2 particles with the Coulomb repulsion 1/r in a periodic 2D cell

2 identical classical particles lie in a periodic cell of area 2, which is a 60° rhombus. They and their images interact by v(r) = 1/r, in a uniform neutralizing background. Enclose e₀, the least value of the energy per particle e.

Bounds, including those on the frustration, are rounded outwards (lower ones down, upper ones up). Gaps come from the printed bounds.

The edges are 1.52, 1.52, and the wave exp(2πik·x) with indices (n₁ n₂) has k² = q/1.732, where q = n₁² + n₂² − n₁n₂. Take Ewald's split v = s + w with s = erfc(√π r)/r, and let a hat denote the Fourier transform. Then e = b + ½ Σ s(r) + ½ Σ m ŵ(k). The first sum is over a particle's partners and images, averaged over particles, and the second over k ≠ 0, with m = |Σ exp(2πik·x)|²/4. The constant is b = [−ŝ(0) − w(0)]/2 = −2. Both sums are nonnegative, and a particle's own images give 0.000275, so e₀ ≥ −2.000.

A Bravais lattice fits if its reciprocal basis has integer indices with determinant ±2. The best found is:
basis | q | first three r (partners) | ½ Σ s | ½ Σ m ŵ | e, at most
(1 0) (1 2) | 1, 3 | 0.76 (2), 1.316 (2), 1.52 (6) | 0.075803994 | 0.075803994 | −1.84839201
The best of 301 numerical descents is lower by 0.04532082. Its fractional coordinates are about (0 0), (0.67 0.67). A particle's nearest partners average 3 at 0.88, and its verified energy gives e₀ ≤ −1.89371283.

Following Delsarte and Yudin, move a function g(x) = Σ g_k cos(2πk·x)/2 from the first sum to the second. Both stay nonnegative if g lies below s summed over images and g_k ≥ −ŵ(k), and the bound rises by [g₀ − g(0)]/2. Linear programs find g, and Taylor bounds on boxes prove the inequality. Gaps are relative to the 0.106 between b and the upper bound. Unused waves have g_k = 0, so their ½ Σ m ŵ is dropped, which is listed for the best trial on the same scale. The relaxed (dual) optimum can give an unused wave an impossible m ≤ −0.002, and the first with k² < 5.5 is named.
q up to | waves | lower bound | gap | dropped | violated | seconds
1 | 6 | −1.89600 | 2.2% | 2.2% | – | 0.05 (second of two passes)
3 | 12 | −1.8937821 | 0.065% | under 0.1% | – | 0.05 (second of two passes)
4 | 18 | −1.89371323 | 0.00038% | under 0.1% | – | 0.05 (second of two passes)
So −1.89371323 ≤ e₀ ≤ −1.89371283. The smallest gaps also reflect the solver's tolerance, which tightens from row to row.

The waves of the best certificate, with m averaged over those related by symmetry (uncertified; 0 means zero within the solvers' tolerance):
indices | number | q | k | ŵ | m, relaxed | m, trial
(1 1) | 6 | 1 | 0.760 | 0.0748 | 0.25 | 0.25
(2 1) | 6 | 3 | 1.316 | 0.000738 | 1 | 1
(2 2) | 6 | 4 | 1.520 | 9.17×10⁻⁵ | 0.25 | 0.25
In every row, ŵ + g_k is 0.

The infinite triangular crystal has e = −1.96051579. This cell provably frustrates it, by between 0.0668 and 0.0669 per particle.